A lower bound from an effective Hamiltonian: 8 electrons in 6 orbitals of N-methylacetamide with its N–H9 bond stretched to 1.45 Å

N-methylacetamide (C₃H₇NO, SMILES CNC(C)=O, with its heavy atoms numbered from the left), with its N–H9 bond stretched from 1.01 to 1.45 Å. Its heavy atoms lie in the xy plane. Bond lengths in Å: C1–H7 1.09. We keep 8 electrons in 6 localized RHF/6-31G orbitals, and freeze the other 32. Filled in the mean field: 1 = σ(C1–H7), 2 = p(O), 3 = pz(N), 4 = σ(N–H9). Empty: 5 = σ*(N–H9), 6 = σ*(C1–H7).
H = Σ h_pq E_pq + ½ Σ (pq|rs) (E_pq E_rs − δ_qr E_ps), where E_pq = a†_p↑ a_q↑ + a†_p↓ a_q↓. It is defined by these rounded integrals, in millihartree, with h_pq = h_qp and (pq|rs) = (qp|rs) = (rs|pq). Any others are small, and are set to zero.
h11 = −2791, h22 = −2518, h33 = −3019, h44 = −2998, h55 = −2419, h66 = −1891, h12 = 19, h14 = 89, h15 = 17, h16 = −93, h24 = −42, h25 = 2, h26 = 1, h45 = −483, h46 = −13, h56 = −5
(11|11) = 687, (11|22) = 222, (11|33) = 270, (11|44) = 225, (11|55) = 218, (11|66) = 634, (22|22) = 733, (22|33) = 246, (22|44) = 190, (22|55) = 186, (22|66) = 222, (33|33) = 602, (33|44) = 478, (33|55) = 446, (33|66) = 265, (44|44) = 612, (44|55) = 578, (44|66) = 225, (55|55) = 602, (55|66) = 216, (66|66) = 636
(15|15) = 5, (16|16) = 158, (25|25) = 4, (26|26) = 4, (34|34) = 36, (35|35) = 19, (45|45) = 176
(11|14) = −9, (11|15) = 34, (11|26) = 17, (11|45) = 43, (11|46) = −19, (22|14) = −4, (22|16) = −18, (22|24) = 9, (22|25) = −33, (22|26) = −33, (22|45) = 34, (33|14) = −12, (33|15) = −11, (33|16) = 33, (33|24) = 6, (33|25) = 5, (33|45) = 147, (33|46) = 12, (33|56) = 14, (44|15) = −22, (44|16) = 32, (44|24) = −4, (44|25) = 17, (44|45) = 58, (44|46) = 24, (44|56) = 7, (55|15) = −25, (55|16) = 30, (55|24) = −6, (55|25) = 19, (55|45) = 6, (55|46) = 23, (66|14) = −7, (66|15) = 32, (66|16) = −24, (66|26) = 17, (66|45) = 42, (66|46) = −19
(12|16) = 6, (14|16) = −8, (14|45) = −12, (15|45) = 5, (16|45) = 6, (16|56) = 14, (24|45) = 9, (25|45) = −6, (34|35) = 23, (45|56) = 15

The aim is a lower bound on the lowest singlet level of one symmetry from a small matrix. The search is for the few configurations that have to be treated exactly. The exact low levels and their states were computed first, by diagonalization. No proof relies on them, but they were used to pose the problem, and help to choose the symmetry, where to start, which bounds to try or keep and when to stop. A ket such as |2u22d0⟩ is the normalized, spin-adapted configuration with those occupations n1, n2, …, where u and d are single electrons that raise and lower the running spin by ½ (Condon–Shortley phases, creators in orbital order). Numbers are shown rounded, so 0.00 need not be exactly zero, and bounds are rounded outwards. Any number whose inputs aren't all shown comes from unrounded values, and a list of the lowest or largest may stop within a tie.

Setting up
Every term of H conserves the parity of n3. E₁ ≤ E₂ ≤ … are the levels of H on the 65 singlet configurations of 8 electrons with n3 even.
Measure energies from ⟨222200|H|222200⟩ = −13566. The mean field of |222200⟩, F_pq = h_pq + Σ_r n_r [(pq|rr) − ½(pr|rq)], has F11 = −670, F22 = −469, F33 = −465, F44 = −636, F55 = 233, F66 = 639, F12 = 19, F14 = 48, F24 = −25 and F56 = 37, with the rest at most 5 in size.
The lowest diagonal energies:
  |222200⟩ at 0
  ⟨2u22d0|H|2u22d0⟩ = F55 − F22 − (22|55) + 2(25|25) = 233 + 469 − 186 + 2·4 = 524 (p(O) → σ*(N–H9))
  ⟨222ud0|H|222ud0⟩ = F55 − F44 − (44|55) + 2(45|45) = 233 + 636 − 578 + 2·176 = 643 (σ(N–H9) → σ*(N–H9))
  ⟨u222d0|H|u222d0⟩ = F55 − F11 − (11|55) + 2(15|15) = 233 + 670 − 218 + 2·5 = 695 (σ(C1–H7) → σ*(N–H9))
  |220220⟩ at 854

Round 1
Gershgorin's theorem, with positive weights w, comes from a square (w_g c_f ± w_f c_g)² in the amplitudes of each two coupled configurations. Outside a chosen model space, it puts H above the diagonal matrix G_f = H_ff − R_f/w_f, with R_f = Σ |H_fg| w_g over the others outside. If the model space has m configurations, then by min-max level m + 1 is at least the lowest row G_f.
Take |222200⟩ as the model space. To reach a target t, start at w = 1 and keep raising each weight to the first whole number above R_f/(H_ff − t).
Take the target t = 0.7 H_ff − 100, the best for the fold below of ten that were tried, each raised by bisection as far as limited weights allow. 14 rows fall short, the worst needing 583/257 = 2.3 for |2u22d0⟩, 439/293 = 1.5 for |222ud0⟩ and 834/440 = 1.9 for |u22dud⟩. The weights settle at 23 for |2u22d0⟩ and |u22dud⟩; 18 for |u22udd⟩; 17 for |u222d0⟩; 15 for |222ud0⟩; 14 for |ud22ud⟩; 2 to 13 for 54 more; 1 elsewhere. For example:
  |2u22d0⟩: 524 − (158·8 to |0u22d2⟩ + 60·12 to |uu22dd⟩ + 3762 to 15 others)/23 = 274
Solving numerically puts the best energy e for the fold below near −69. For comparison, first take e = 0.
Let i and j run over a model space, and on the span of the other configurations let H be at least a diagonal matrix with entries b_f > e. Completing the square in their amplitudes folds them into the effective Hamiltonian M_ij = H_ij − Σ_f H_if H_fj/(b_f − e) (Löwdin's partitioning). As H − e has no more negative eigenvalues than M − e, and M falls as e rises, level k is at least the lesser of e and M's k-th eigenvalue.
Fold into |222200⟩, with b_f = 0.7 H_ff − 100 and e = 0. The largest terms:
  |222020⟩: coupling 176; H_ff = 992, b_f − e = 594
  |220220⟩: coupling 19; H_ff = 854, b_f − e = 498
  |2u22d0⟩: coupling 5.7; H_ff = 524, b_f − e = 267
  |022202⟩: coupling 158; H_ff = 1721, b_f − e = 1105
Then:
  M11 = 0 − 176²/594 − 158²/1105 − 19²/498 − … = −76.14
So E₁ ≥ −76.2. As e falls from 0, M rises at the rate Σ H_1f²/(b_f − e)² = 0.11 at first, so the two meet below −76/1.11 = −68, rounded up.
Fold into |222200⟩, with b_f = 0.7 H_ff − 100 and e = −69. The largest terms:
  |222020⟩: coupling 176; H_ff = 992, b_f − e = 663
  |220220⟩: coupling 19; H_ff = 854, b_f − e = 567
  |u22udd⟩: coupling 10; H_ff = 1472.5, b_f − e = 1000
  |022202⟩: coupling 158; H_ff = 1721, b_f − e = 1174
Then:
  M11 = 0 − 176²/663 − 158²/1174 − 19²/567 − … = −69.22
So E₁ ≥ −69.3.
A configuration with the coupling v to M's eigenvector costs the bound v²/(b_f − e), against a second-order estimate of v²/(H_ff − e). Moving it into the model space should save about the difference, but moving in a low configuration may instead raise every b_f.
Candidates:
  |222ud0⟩: H_ff = 643, v = 0, cost 0, estimate 0
  |222020⟩: H_ff = 992, v = 176, cost 47, estimate 29
  |2u22d0⟩: H_ff = 524, v = 5.66, cost 0.095, estimate 0.054
  |022202⟩: H_ff = 1721, v = 158, cost 21, estimate 14
Moving in each one, with a new scan of the targets for each:
  |222ud0⟩, with t = 420: E₁ ≥ −63.0
  |222020⟩, with t = 300: E₁ ≥ −52.0
  |2u22d0⟩, with t = 430: E₁ ≥ −66.0
  |022202⟩, with t = 0.6 H_ff + 20: E₁ ≥ −61.3

Round 2
Take |222200⟩ and |222020⟩ as the model space.
Take the target t = 300. Three rows fall short, needing 570/224 = 2.5 for |2u22d0⟩, 365/343 = 1.1 for |222ud0⟩ and 419/395 = 1.1 for |u222d0⟩. The weights settle at 3 for |2u22d0⟩; 2 for |222ud0⟩, |u222d0⟩, |2u220d⟩ and |u22dud⟩; 1 elsewhere. For example:
  |2u22d0⟩: 524 − (158 to |0u22d2⟩ + 79 to |202220⟩ + 408 to 14 others)/3 = 309
Fold into |222200⟩ and |222020⟩, with b_f = G_f and e = −52. The largest terms:
  |222ud0⟩: couplings 0, −74; H_ff = 643, b_f − e = 474
  |2u2d20⟩: couplings 8.5, −38; H_ff = 1015, b_f − e = 440
  |u22d20⟩: couplings −7.1, 61; H_ff = 1188, b_f − e = 825
  |022202⟩: couplings 158, 0; H_ff = 1721, b_f − e = 1256
  |022022⟩: couplings 0, 158; H_ff = 2715, b_f − e = 2259
Then:
  M11 = 0 − 158²/1256 − 19²/617 − 10²/623 − … = −21.2
  M22 = 992 − 74²/474 − 158²/2259 − 61²/825 − … = 956.3
  M12 = 176 − 19·36/617 + 8.5·38/440 + 7.1·61/825 + … = 176.0
M's lower triangle:
  |222200⟩: −21.2
  |222020⟩: 176.0, 956.35
Its eigenvalues are −51.9 and 987.1. So E₁ ≥ −52.
The eigenvector for E₁ is (0.99, −0.17). Candidates:
  |222ud0⟩: H_ff = 643, v = 12.6, cost 0.34, estimate 0.23
  |2u22d0⟩: H_ff = 524, v = 7.76, cost 0.17, estimate 0.10
  |2u2d20⟩: H_ff = 1015, v = 15, cost 0.51, estimate 0.21
  |u22d20⟩: H_ff = 1188, v = −17.42, cost 0.37, estimate 0.245
  |022202⟩: H_ff = 1721, v = 156, cost 19, estimate 14
Moving in each pair, with a new scan of the targets for each, but keeping equal weights where they do nearly as well:
  |222ud0⟩ and |2u22d0⟩, with equal weights: E₁ ≥ −51.11
  |222ud0⟩ and |2u2d20⟩, with equal weights: E₁ ≥ −51.77
  |222ud0⟩ and |u22d20⟩, with t = 320: E₁ ≥ −51.60
  |222ud0⟩ and |022202⟩, with t = 420: E₁ ≥ −46.56
  |2u22d0⟩ and |2u2d20⟩, with equal weights: E₁ ≥ −51.15
  |2u22d0⟩ and |u22d20⟩, with equal weights: E₁ ≥ −51.20
  |2u22d0⟩ and |022202⟩, with t = 560: E₁ ≥ −46.44
  |2u2d20⟩ and |u22d20⟩, with t = 310: E₁ ≥ −51.38
  |2u2d20⟩ and |022202⟩, with t = 420: E₁ ≥ −46.56
  |u22d20⟩ and |022202⟩, with t = 410: E₁ ≥ −46.54

Round 3
Take |222200⟩, |222020⟩, |2u22d0⟩ and |022202⟩ as the model space.
Take the target t = 560. Five rows fall short, the worst needing 346/83 = 4.2 for |222ud0⟩, 380/135 = 2.8 for |u222d0⟩ and 822/573.5 = 1.4 for |u22dud⟩. The weights settle at 8 for |222ud0⟩; 7 for |u222d0⟩; 3 for |u22dud⟩; 2 for |220220⟩, |2u220d⟩, |u2220d⟩, |2u2d20⟩, |222u0d⟩, |u22d20⟩, |2u2dud⟩, |ud22ud⟩ and |u22udd⟩; 1 elsewhere. For example:
  |222ud0⟩: 643 − (38·7 to |u222d0⟩ + 158 to |022ud2⟩ + 239 to 14 others)/8 = 560
Fold into |222200⟩, |222020⟩, |2u22d0⟩ and |022202⟩, with b_f = G_f and e = −46.44. The largest terms:
  |222ud0⟩: couplings 0, −74, 19, 0; H_ff = 643, b_f − e = 607
  |202220⟩: couplings 4, 0, 79, 0; H_ff = 2003, b_f − e = 1483
  |u22d20⟩: couplings −7.1, 61, 0, 0; H_ff = 1188, b_f − e = 878
  |uu22dd⟩: couplings 0, 0, 60, 0; H_ff = 1445.5, b_f − e = 659
  |022022⟩: couplings 0, 158, 0, 176; H_ff = 2715, b_f − e = 2413
  |0u22d2⟩: couplings 0, 0, 158, 5.7; H_ff = 2250, b_f − e = 1857
Then:
  M11 = 0 − 19²/658 − 10²/835 − 8.5²/748 − … = −1.08
  M22 = 992 − 158²/2413 − 74²/607 − 61²/878 − … = 961.81
  M33 = 524 − 158²/1857 − 60²/659 − 79²/1483 − … = 492.24
  M44 = 1721 − 176²/2413 − 52²/893 − 61²/1337 − … = 1698.28
  M24 = 0 − 158·176/2413 − 17·20/618 − 21·11/677 + … = −12.94
M's lower triangle:
  |222200⟩: −1.078
  |222020⟩: 175.60, 961.81
  |2u22d0⟩: 5.31, −8.47, 492.24
  |022202⟩: 157.83, −12.94, 1.27, 1698.28
Its eigenvalues are −46.43, 492.21, 992.65 and 1712.83. So E₁ ≥ −46.44.

A trial state for E₁
Let ψ be the normalized lowest state in a trial space of selected configurations, with the mean μ (an upper bound), the residual r = (H − μ)ψ and the variance σ² = |r|². Select |222200⟩, |222020⟩, |2u22d0⟩ and |022202⟩. Then μ = −44.1 and σ² = 2940. Here ψ = 0.98|222200⟩ − 0.17|222020⟩ − 0.09|022202⟩ − 0.01|2u22d0⟩.
The largest |r| are 42 on |022022⟩, 17 on |u22d20⟩ and 14 on |2u2d20⟩. Add all above 10, which takes the trial space from four to nine configurations. Then μ = −45.6 and σ² = 427.

Result
So E₁ lies in [−46.44, −45.6], a window of 0.84. Diagonalization gives E₁ = −45.911 and E₂ = 488 (computed).

A second case: 8 electrons in 6 orbitals of N-methylacetamide with its N–H9 bond stretched to 2.60 Å

N-methylacetamide (C₃H₇NO, SMILES CNC(C)=O, with its heavy atoms numbered from the left), with its N–H9 bond stretched from 1.01 to 2.60 Å. Its heavy atoms lie in the xy plane. Bond lengths in Å: C1–H7 1.09. We keep 8 electrons in 6 atom-centred combinations of RHF/6-31G orbitals, and freeze the other 32. They are 1 = sp(C1→H7), 2 = s(H7), 3 = p(O), 4 = pz(N), 5 = sp(N→H9), 6 = s(H9).
Now H has these integrals:
h11 = −2498, h22 = −2168, h33 = −2500, h44 = −2879, h55 = −2944, h66 = −1633, h12 = −431, h13 = 3, h15 = 126, h16 = 8, h23 = 35, h25 = 20, h26 = −2, h35 = −32, h36 = −15, h56 = −12
(11|11) = 794, (11|22) = 494, (11|33) = 205, (11|44) = 303, (11|55) = 313, (11|66) = 150, (22|22) = 831, (22|33) = 238, (22|44) = 233, (22|55) = 231, (22|66) = 120, (33|33) = 739, (33|44) = 247, (33|55) = 228, (33|66) = 121, (44|44) = 605, (44|55) = 571, (44|66) = 201, (55|55) = 690, (55|66) = 238, (66|66) = 611
(12|12) = 14, (15|15) = 5, (45|45) = 35, (56|56) = 5
(11|12) = 4, (11|16) = 4, (11|25) = −6, (22|12) = 28, (22|15) = −4, (22|23) = 5, (22|25) = −6, (22|26) = −4, (33|12) = 4, (33|13) = −6, (33|15) = −4, (33|23) = 9, (44|25) = −4, (44|35) = −5, (44|36) = 4, (44|56) = −15, (55|12) = −4, (55|15) = 6, (55|16) = −4, (55|35) = −8, (55|36) = 4, (55|56) = −18, (66|26) = −4, (66|56) = −19

The aim is a lower bound on the lowest singlet level of one symmetry from a small matrix. The search is for the few configurations that have to be treated exactly. Again the exact levels and states were used to pose the problem, and help to choose the symmetry, where to start, which bounds to try or keep and when to stop.

Setting up
Every term of H conserves the parity of n4. E₁ ≤ E₂ ≤ … are the levels of H on the 65 singlet configurations of 8 electrons with n4 even.
Measure energies from ⟨ud22ud|H|ud22ud⟩ = −11941.5. The mean field of |ud22ud⟩ has F11 = −137.5, F22 = 27.5, F33 = −475, F44 = −489.5, F55 = −259, F66 = −178, F12 = −411, F15 = 117, F23 = 46.5, F35 = −46 and F56 = −60.5, with the rest at most 6 in size.
The lowest diagonal energies:
  ⟨uu22dd|H|uu22dd⟩ = −2(12|12) + (15|15) − 2(56|56) = −2·14 + 5 − 2·5 = −33
  |ud22ud⟩ at 0
  ⟨2022ud|H|2022ud⟩ = F11 − F22 + ½(11|11) + ½(22|22) − (11|22) − (12|12) = −137.5 − 27.5 + ½·794 + ½·831 − 494 − 14 = 139.5 (s(H7) → sp(C1→H7))
  ⟨u0222d|H|u0222d⟩ = F55 − F22 + ½(22|22) + ½(55|55) − (22|55) − 1.5(12|12) − 1.5(56|56) = −259 − 27.5 + ½·831 + ½·690 − 231 − 1.5·14 − 1.5·5 = 214.5 (s(H7) → sp(N→H9))
  |0u222d⟩ at 281.5

Round 1
Take |ud22ud⟩ as the model space.
Take the target t = −670, the best for the fold below of ten that were tried, each raised by bisection as far as limited weights allow. Five rows fall short, the worst needing 1511/995.5 = 1.5 for |udu22d⟩, 1354/996.5 = 1.4 for |ud2220⟩ and 1651/1144 = 1.4 for |udu2d2⟩. The weights settle at 3 for |udu22d⟩, |ud2220⟩, |udu2d2⟩, |ud2202⟩ and |202202⟩; 2 for 14 more; 1 elsewhere. For example:
  |202202⟩: 578.5 − (593·3 to |ud2202⟩ + 167·2 to |u022d2⟩ + 475 to 8 others)/3 = −284
Fold into |ud22ud⟩, with b_f = G_f and e = −981. This e is a round value near the best one, which was found numerically. The largest terms:
  |2022ud⟩: coupling −598; H_ff = 139.5, b_f − e = 682
  |ud2220⟩: coupling −85; H_ff = 326.5, b_f − e = 460
  |ud2202⟩: coupling −86; H_ff = 488.5, b_f − e = 312
  |0222ud⟩: coupling −564; H_ff = 469.5, b_f − e = 824
Then:
  M11 = 0 − 598²/682 − 564²/824 − 86²/312 − … = −982.91
So E₁ ≥ −983.
Candidates:
  |2022ud⟩: H_ff = 139.5, v = −598, cost 525, estimate 319
  |20u22d⟩: H_ff = 577.5, v = 0, cost 0, estimate 0
  |ud2202⟩: H_ff = 488.5, v = −86.3, cost 24, estimate 5.1
  |udu22d⟩: H_ff = 325.5, v = 50, cost 7.3, estimate 1.9
  |0222ud⟩: H_ff = 469.5, v = −564.3, cost 386, estimate 219.5
Moving in each pair, with a new scan of the targets for each:
  |2022ud⟩ and |20u22d⟩, with t = −480: E₁ ≥ −871.9
  |2022ud⟩ and |ud2202⟩, with t = −630: E₁ ≥ −864.4
  |2022ud⟩ and |udu22d⟩, with t = −630: E₁ ≥ −866.4
  |2022ud⟩ and |0222ud⟩, with t = −550: E₁ ≥ −793.3
  |20u22d⟩ and |ud2202⟩, with t = −520: E₁ ≥ −1028.9
  |20u22d⟩ and |udu22d⟩, with t = −670: E₁ ≥ −1055.2
  |20u22d⟩ and |0222ud⟩, with t = −670: E₁ ≥ −967.4
  |ud2202⟩ and |udu22d⟩, with t = −480: E₁ ≥ −988.2
  |ud2202⟩ and |0222ud⟩, with t = −540: E₁ ≥ −933.8
  |udu22d⟩ and |0222ud⟩, with t = −480: E₁ ≥ −938.3

Round 2
Take |ud22ud⟩, |2022ud⟩ and |0222ud⟩ as the model space.
Take the target t = −550. Six rows fall short, the worst needing 1511/875.5 = 1.7 for |udu22d⟩, 1354/876.5 = 1.5 for |ud2220⟩ and 1651/1024 = 1.6 for |udu2d2⟩. The weights settle at 8 for |udu22d⟩; 7 for |udu2d2⟩; 5 for |ud2202⟩, |20u22d⟩, |20u2d2⟩ and |02u22d⟩; 2 to 4 for 25 more; 1 elsewhere. For example:
  |udu22d⟩: 325.5 − (610·5 to |20u22d⟩ + 576·5 to |02u22d⟩ + 1043 to 12 others)/8 = −546
Fold into |ud22ud⟩, |2022ud⟩ and |0222ud⟩, with b_f = G_f and e = −793.3. The largest terms:
  |202202⟩: couplings 0, −86, 0; H_ff = 578.5, b_f − e = 323
  |u2220d⟩: couplings 0, 0, 110; H_ff = 787.5, b_f − e = 442
  |ud2220⟩: couplings −85, 0, 0; H_ff = 326.5, b_f − e = 266
  |ud2202⟩: couplings −86, 0, 0; H_ff = 488.5, b_f − e = 265
  |u0222d⟩: couplings −4.2, −124, 0; H_ff = 214.5, b_f − e = 336
Then:
  M11 = 0 − 86²/265 − 85²/266 − 85²/365 − … = −97.9
  M22 = 139.5 − 124²/336 − 86²/323 − 85²/336 − … = 27.8
  M33 = 469.5 − 110²/442 − 85²/560 − 86²/730 − … = 411.4
  M12 = −598.2 − 4.2·124/336 − 3·62/305 + 4.2·8/456 + … = −600.3
  M13 = −564.3 − 85·6/365 − 49·4.2/596 + 2.8·10/315 + … = −566.0
M's lower triangle:
  |ud22ud⟩: −97.85
  |2022ud⟩: −600.34, 27.83
  |0222ud⟩: −565.96, 14.0, 411.4
Its eigenvalues are −793.2, 200.9 and 933.7. So E₁ ≥ −793.3.
The eigenvector for E₁ is (0.76, 0.55, 0.35). Candidates:
  |20u22d⟩: H_ff = 577.5, v = 27.4, cost 2.6, estimate 0.55
  |ud2220⟩: H_ff = 326.5, v = −64, cost 16, estimate 3.7
  |ud2202⟩: H_ff = 488.5, v = −65, cost 16, estimate 3.3
  |udu22d⟩: H_ff = 325.5, v = 38, cost 5.8, estimate 1.3
  |u0222d⟩: H_ff = 214.5, v = −71, cost 15, estimate 5.0
Moving in each pair, with a new scan of the targets for each:
  |20u22d⟩ and |ud2220⟩, with t = −460: E₁ ≥ −794.3
  |20u22d⟩ and |ud2202⟩, with t = −480: E₁ ≥ −812.6
  |20u22d⟩ and |udu22d⟩, with t = −480: E₁ ≥ −785.8
  |20u22d⟩ and |u0222d⟩, with t = −480: E₁ ≥ −788.9
  |ud2220⟩ and |ud2202⟩, with t = −540: E₁ ≥ −804.2
  |ud2220⟩ and |udu22d⟩, with t = −630: E₁ ≥ −794.5
  |ud2220⟩ and |u0222d⟩, with t = −630: E₁ ≥ −793.6
  |ud2202⟩ and |udu22d⟩, with t = −520: E₁ ≥ −791.0
  |ud2202⟩ and |u0222d⟩, with t = −620: E₁ ≥ −787.3
  |udu22d⟩ and |u0222d⟩, with t = −630: E₁ ≥ −791.3

Round 3
Take |ud22ud⟩, |2022ud⟩, |0222ud⟩, |20u22d⟩ and |udu22d⟩ as the model space.
Take the target t = −480. Five rows fall short, the worst needing 1353/806.5 = 1.7 for |ud2220⟩, 1572/954 = 1.6 for |udu2d2⟩ and 1445/968.5 = 1.5 for |ud2202⟩. The weights settle at 7 for |ud2220⟩; 6 for |udu2d2⟩ and |ud2202⟩; 5 for |u022d2⟩, |202220⟩ and |202202⟩; 2 to 4 for 19 more; 1 elsewhere. For example:
  |ud2220⟩: 326.5 − (603.9·5 to |202220⟩ + 570·4 to |022220⟩ + 328 to 5 others)/7 = −477
Fold into |ud22ud⟩, |2022ud⟩, |0222ud⟩, |20u22d⟩ and |udu22d⟩, with b_f = G_f and e = −785.8. The largest terms:
  |2ud2ud⟩: couplings 3, 62, 0, 0, 62; H_ff = 508.5, b_f − e = 310
  |u2220d⟩: couplings 0, 0, 110, 0, 0; H_ff = 787.5, b_f − e = 463
  |ud2220⟩: couplings −85, 0, 0, 0, 1.4; H_ff = 326.5, b_f − e = 308
  |ud2202⟩: couplings −86, 0, 0, 0, 0; H_ff = 488.5, b_f − e = 314
  |u0222d⟩: couplings −4.2, −124, 0, 3, −31; H_ff = 214.5, b_f − e = 398
  |02u22d⟩: couplings 0, 0, 50, 14, −576; H_ff = 682.5, b_f − e = 738
Then:
  M11 = 0 − 86²/314 − 85²/308 − 85²/348 − … = −82.2
  M22 = 139.5 − 124²/398 − 86²/382 − 85²/424 − … = 51.7
  M33 = 469.5 − 110²/463 − 85²/423 − 86²/526 − … = 408.4
  M44 = 577.5 − 79²/371 − 35²/1622 − 14²/738 − … = 559.6
  M35 = 0 + 50·575.6/738 + 6·2.1/348 = 39.0
M's lower triangle:
  |ud22ud⟩: −82.22
  |2022ud⟩: −600.1, 51.69
  |0222ud⟩: −566.12, 14.0, 408.38
  |20u22d⟩: 0.03, 50.6, −0.95, 559.6
  |udu22d⟩: 49.2, −22.2, 39.0, −598.32, −179.9
Its eigenvalues are −785.7, −506.2, 208.8, 887.0 and 953.6. So E₁ ≥ −785.8.

A trial state for E₁
Select |ud22ud⟩, |2022ud⟩, |0222ud⟩, |20u22d⟩ and |udu22d⟩. Then μ = −697.76 and σ² = 34800. Here ψ = 0.76|ud22ud⟩ + 0.54|2022ud⟩ + 0.36|0222ud⟩ − 0.07|udu22d⟩ − 0.05|20u22d⟩.
The largest |r| are 68 on |u0222d⟩, 67 on |0u222d⟩ and 65 on |ud2202⟩. Totals above each cut:
  above 50: six configurations, gain 23, share 70%
  above 30: 13 configurations, gain 30, share 99.6%
  above 3: 18 configurations, gain 30, share 99.95%
Here the gains are second-order estimates, and the shares are parts of |r|². Add all above 30, which takes the trial space from five to 18 configurations. Then μ = −755.5 and σ² = 3510.

Result
So E₁ lies in [−785.8, −755.5], a window of 30.3. Diagonalization gives E₁ = −759.89 and E₂ = −434 (computed).